Choosing moments to bound the energy of a seven-site piece of the square lattice in the Hubbard model

The sites, with one orbital each, lie on a square grid:

 1   2   3   4
 5   6   7

The eight nearest-neighbour bonds are 1–2–3–4, 5–6–7, 1–5, 2–6 and 3–7. The Hamiltonian is H = −t Σ hᵢⱼ + U Σ nᵢ↑nᵢ↓, where hᵢⱼ = Σσ (c†ᵢσ cⱼσ + h.c.) hops along a bond. Here t = 1 and U = 4, so energies are in units of t.

E₀ is the lowest energy of this finite lattice model with four electrons. Which of 10 families of constraints raise a lower bound on it most?

Bounds are rounded outwards (lower ones down, upper ones up). Unless stated otherwise, gaps and percentages come from the printed numbers.

The one-electron levels are ±2.474, ±1.252, ±0.559 and 0, so four free electrons close a shell below a gap of 0.693, at a total of −7.45. With the interaction, the best determinant found, which breaks spin symmetry with |n↑ − n↓| up to 0.54, gives E₀ ≤ −5.3280, and a Lanczos vector of spin 0 over 441 determinants gives E₀ ≤ −5.9983. Their difference, 0.6703, serves as the correlation energy.

A ground state makes the matrix ⟨A†B⟩ positive semidefinite for A, B in any list of operators, and has ⟨A†(Σnᵢ − 4)⟩ = 0, so the least ⟨H⟩ under these conditions is a lower bound. The first list has 1, cᵢσ, nᵢ, nᵢ↑nᵢ↓, cᵢ↑cᵢ↓, the spins Sᵢ and their adjoints. Averaging over spin rotations leaves 161 unknown moments, and the bound is −7.4521, which up to rounding is no better than dropping the interaction. No state has the optimal moments found. They make site 3 empty, single and double with probabilities p₀ = 0.073, p₁ = 0.927 and p₂ = 0.000, for which Cauchy–Schwarz limits √(⟨h₂₃⟩² + ⟨h₃₄⟩² + ⟨h₃₇⟩²) to √(8p₁)(√p₀ + √p₂) = 0.74, yet they have √(0.712² + 1.216² + 1.212²) = 1.86.

At site 2 the equations of motion are
  [c₂↑, H] = −c₁↑ − c₃↑ − c₆↑ + 4n₂↓c₂↑,
  [n₂↓c₂↑, H] = 4n₂↓c₂↑ − (n₂↓c₁↑ − S⁻₂c₁↓ + c†₁↓c₂↑c₂↓) − (n₂↓c₃↑ − S⁻₂c₃↓ + c†₃↓c₂↑c₂↓) − (n₂↓c₆↑ − S⁻₂c₆↓ + c†₆↓c₂↑c₂↓).
They suggest some of these 10 candidates, each taken together with adjoints, spin-rotated images and i ↔ j:
- Hubbard operators: nᵢ↓cᵢ↑ on the 7 sites
- bond hops: c†ᵢσ cⱼσ′ on the 8 bonds
- spin-dressed electrons: Sᶻᵢcⱼ↑ + S⁻ᵢcⱼ↓ on the 8 bonds
- charge-dressed electrons: nᵢcⱼ↑ on the 8 bonds
- pair-dressed holes: c†ⱼ↓cᵢ↑cᵢ↓ on the 8 bonds
- exchange operators: Sᵢ·Sⱼ on the 8 bonds
- distant spin dressings: Sᶻᵢcₖ↑ + S⁻ᵢcₖ↓ on the 8 pairs i, k two bonds apart
- distant hops: c†ᵢσ cₖσ′ on the 8 pairs i, k two bonds apart
- three-site density matrices: ρ ⪰ 0 on the 12 connected triples
- stationarity conditions: ⟨[H, A†B]⟩ = 0, true of any eigenstate, for A and B of the form cᵢ↑ or nᵢ↓cᵢ↑

Each round tries every candidate left. The table gives the share of the remaining gap that it closes, and the best is kept. A row ends when its family is kept. We stop after six rounds. Figures for sets whose bounds aren't printed use unrounded values.

candidate | round 1 | round 2 | round 3 | round 4 | round 5 | round 6
Hubbard operators | 63% | 49%
bond hops | 47% | 27% | 14% | 2% | 5% | 2%
spin-dressed electrons | 0% | 33% | 57%
charge-dressed electrons | 5% | 20% | 30% | 20% | 28% | 36%
pair-dressed holes | 47% | 41% | 22% | 20% | 32%
exchange operators | 0% | 0% | 0% | 0% | 0% | 0%
distant spin dressings | 0% | 13% | 31% | 46%
distant hops | 0% | 1% | 1% | 0% | 0.1% | 0%
three-site density matrices | 63%
stationarity conditions | 0% | 17% | 13% | 11% | 8% | 6%

round | added | moments | largest block | seconds for the kept set | E₀ ≥ | gap/correlation energy
1 | three-site density matrices | 1025 | 14 | 0.8 | −6.5293 | 79%
2 | Hubbard operators | 1040 | 14 | 0.8 | −6.2703 | 41%
3 | spin-dressed electrons | 1168 | 30 | 0.9 | −6.1149 | 17%
4 | distant spin dressings | 1510 | 46 | 2.0 | −6.0616 | 9.4%
5 | pair-dressed holes | 1865 | 62 | 4.1 | −6.0411 | 6.4%
6 | charge-dressed electrons | 2349 | 78 | 8.7 | −6.0259 | 4.1%

The spin-dressed electrons work together with the three-site density matrices: they raise the bound by under 0.001 in round 1, but by 0.173 in round 2. Once the three-site density matrices are in, the gain from bond hops falls from 0.676 to 0.143. Leaving one family out of the final set multiplies its gap by 1.84 (three-site density matrices), 2.1 (Hubbard operators), 2.9 (spin-dressed electrons), 2.6 (distant spin dressings), 1.66 (pair-dressed holes) and 1.55 (charge-dressed electrons).

Here are some uncertified moments of the optima found, beside the trial state's.

moment | round 1 | round 2 | round 6 | trial state
⟨n₁⟩ | 0.561 | 0.587 | 0.580 | 0.581
⟨n₂⟩ | 0.570 | 0.542 | 0.510 | 0.505
⟨n₃⟩ | 0.647 | 0.670 | 0.683 | 0.692
⟨n₄⟩ | 0.490 | 0.499 | 0.553 | 0.557
⟨n₅⟩ | 0.568 | 0.570 | 0.577 | 0.583
⟨n₁↑n₁↓⟩ | 0.012 | 0.016 | 0.023 | 0.025
⟨n₂↑n₂↓⟩ | 0.016 | 0.023 | 0.023 | 0.024
⟨n₃↑n₃↓⟩ | 0.033 | 0.042 | 0.056 | 0.060
⟨n₄↑n₄↓⟩ | 0.003 | 0.005 | 0.010 | 0.012
⟨n₅↑n₅↓⟩ | 0.012 | 0.017 | 0.026 | 0.028
⟨h₁₂⟩ | 0.775 | 0.814 | 0.757 | 0.751
⟨h₁₅⟩ | 0.922 | 0.967 | 1.014 | 1.034
⟨h₂₃⟩ | 0.785 | 0.687 | 0.576 | 0.553
⟨h₂₆⟩ | 0.892 | 0.841 | 0.920 | 0.940
⟨h₃₄⟩ | 0.955 | 0.996 | 1.040 | 1.055
⟨S₁·S₂⟩ | −0.060 | −0.054 | −0.055 | −0.054
⟨S₁·S₅⟩ | −0.127 | −0.116 | −0.152 | −0.165
⟨S₂·S₃⟩ | −0.046 | −0.011 | −0.034 | −0.026
⟨S₂·S₆⟩ | −0.160 | −0.175 | −0.119 | −0.121

The mean occupations per one-electron orbital, each rounded on its own, are:

level | round 1 | round 2 | round 6 | trial state
−2.474 | 1.991 | 1.901 | 1.878 | 1.884
−1.252 | 1.495 | 1.609 | 1.712 | 1.759
−0.559 | 0.387 | 0.377 | 0.211 | 0.142
0.000 | 0.033 | 0.052 | 0.085 | 0.088
0.559 | 0.062 | 0.014 | 0.035 | 0.042
1.252 | 0.023 | 0.031 | 0.051 | 0.058
2.474 | 0.009 | 0.015 | 0.029 | 0.027

With the multipliers checked in interval arithmetic, the families kept give −6.0259 ≤ E₀ ≤ −5.9983. For other values of U, here is the bracket with the first list and Hubbard operators, and the share of it that one more family closes.

U | −8 | −2 | 1 | 2 | 8 | 16
E₀ ≤ | −18.040 | −9.082 | −6.915 | −6.518 | −5.494 | −5.132
E₀ ≥ | −18.540 | −9.321 | −7.000 | −6.766 | −6.323 | −6.163
bond hops | 0% | 0% | 5% | 11% | 17% | 16%
spin-dressed electrons | 25% | 36% | 67% | 68% | 66% | 66%
charge-dressed electrons | 46% | 40% | 53% | 49% | 43% | 43%
pair-dressed holes | 16% | 13% | 29% | 25% | 12% | 6%
exchange operators | 0% | 0% | 0% | 0% | 0% | 0%
distant spin dressings | 8% | 22% | 49% | 45% | 23% | 15%
distant hops | 0% | 0% | 0% | 0% | 1% | 0.5%
three-site density matrices | 34% | 30% | 42% | 45% | 52% | 51%
stationarity conditions | 3% | 2% | 3% | 7% | 10% | 10%